The Hartree–Fock weight in 2-borylfuran, from energy moments

2-Borylfuran, C₄H₅BO, is the planar ring O–C(BH₂)–CH–CH–CH, numbered 1 to 5 in that order, with B6 on C2. The ring atoms lie on a circle in the yz plane, with z pointing from its centre to O1 and numbers increasing from +z towards +y, and outside bonds are radial (120° angles within substituents). It has O1–C2 = 1.37, C2–C3 = 1.40, C3–C4 = 1.42, C4–C5 = 1.38, C5–O1 = 1.33, C2–B6 = 1.51, B–H = 1.19 and C–H = 1.09 Å. Ĥ is the Coulomb Hamiltonian of 6 π electrons (36 more are frozen) in 6 orbitals: π₁² π₂² π₃² of Hartree–Fock (RHF) in cc-pVDZ, and the 3 virtual π combinations closest to the STO-3G space. Its rounded integrals define a finite-basis problem, not the continuum one. Energies are in mEh, with totals counted from E(RHF) = −253.906 Eh. The Fock levels are π₁ −641 (62% on O1), π₂ −400, π₃ −327 (37% on C2), π₄ 150 (47% on B6), π₅ 303 and π₆ 384 (33% on C2). Percentages are uncertified weights of orbitals on atoms and, below, of vectors in excitations i → a of the RHF determinant (only the largest are listed).

ψ is the lowest of 175 ¹A′ states (in Cs), with energy E₀. Bound w = |⟨Φ|ψ⟩|², for the RHF determinant Φ, from its Lanczos coefficients a_k (diagonal) and b_k, which encode its energy moments, and a sharp floor under the second level. Bounds are rounded outwards. Widths are taken from the printed bounds; other table entries, intermediate steps and diagnostics use unrounded values.

As exceptions, (V/D)², the share of the variance and the share of the slack come from the printed numbers.

The second ¹A′ level (48% π₃ → π₄), rounded down, is β = 220. A verified Cholesky factorization of Ĥ − β plus a rank-one term proves that only ψ lies below it (this step needs the whole matrix, and is not timed below). So w is Φ's whole weight below 220. These are the heaviest excitations in ψ, each with the norm V and mean energy D of its part of ĤΦ, and the first-order weight (V/D)² (all uncertified):
excitation | coupling V | energy D | (V/D)² | weight in ψ
π₃² → π₄² | 58 | 602 | 0.0093 | 0.0096
π₂ π₃ → π₄ π₆ | 42 | 919 | 0.0021 | 0.0051
π₂ π₃ → π₄ π₅ | 50 | 779 | 0.0041 | 0.0045
π₃² → π₅² | 60 | 820 | 0.0054 | 0.0044
π₃² → π₄ π₅ | 26 | 726 | 0.0013 | 0.0041

Their V² make up 30% of the variance, b₁² = 199.50². With a₁ = 0, Cantelli's inequality gives w ≥ 220²/(220² + 199.50²) ≈ 0.548. Next, a₂ = 908.05, so the Ritz values are 454.025 ∓ √(454.025² + 199.50²) = −41.90 and 949.95. As E₀ is below the first, averaging (Ĥ − 949.95)² in Φ gives w ≤ (199.50² + 949.95²)/991.85² ≈ 0.958 (Gauss). For the other side, the pivots of the Lanczos matrix minus β start from d₁ = −220, with d₂ = 908.05 − 220 + 199.50²/220 = 869.0. Closing the chain with a* = β + b₂²/d₂ = 220 + 374.07²/869.0 = 381.0 makes β an eigenvalue, with the levels −61, 220 and 1130.1 (Gauss–Radau) and the lowest eigenvector (1, −0.3058, 0.2587). No spectrum with these moments has less weight below β (Chebyshev–Markov–Stieltjes), so w ≥ 1/(1 + 0.3058² + 0.2587²) ≈ 0.861.

Repeating this for 9 steps (0.8 ms to find a_k and b_k), the lowest levels also enclose E₀ (Lehmann, Ritz). The last column uses the uncertified w = 0.93781:
k | a_k | b_k | d_k | a* | E₀ ≥ | E₀ ≤ | w ≥ | w ≤ | width/(1 − w)
1 | 0 | 200 | −220 | 39 | −181.0 | 0 | 0.548 | 1 | 7.3
2 | 908 | 374 | 869 | 381 | −61.0 | −41.8 | 0.861 | 0.958 | 1.6
3 | 1383 | 680 | 1002 | 682 | −50.8 | −46.4 | 0.916 | 0.946 | 0.48
4 | 1773 | 706 | 1092 | 676 | −48.54 | −47.56 | 0.9322 | 0.9404 | 0.13
5 | 1679 | 736 | 1003 | 760 | −48.10 | −47.83 | 0.9362 | 0.9388 | 0.042
6 | 2080 | 1159 | 1319 | 1239 | −47.991 | −47.898 | 0.9372 | 0.9383 | 0.018
7 | 2350 | 862 | 1112 | 889 | −47.956 | −47.927 | 0.93764 | 0.93801 | 0.0059
8 | 1783 | 881 | 894 | 1089 | −47.9470 | −47.9373 | 0.93775 | 0.93790 | 0.0024
9 | 1976 | 832 | 888 | 1000 | −47.9442 | −47.9410 | 0.937792 | 0.937845 | 0.00085

At k = 3, 73% of the slack is in the lower bound, whose spectrum puts 0.043 at 220. The true second level has 0.00040, and the heaviest excited levels have 0.0046 at 466 (45% π₂ → π₆), 0.012 at 508 (20% π₁ → π₄) and 0.010 at 681 (20% π₂ π₃ → π₄ π₅), uncertified. Lowering β to 86 or 6 would leave w ≥ 0.857 or 0.601. Knowing E₀ = −47.94 would give Eckart's w ≥ 220/267.94 ≈ 0.821, and Gordon's w ≤ 1/(1 + (47.94/199.50)²) ≈ 0.946, and then [0.925, 0.940] at k = 2, [0.9349, 0.9384] at k = 3 and [0.93716, 0.93798] at k = 4.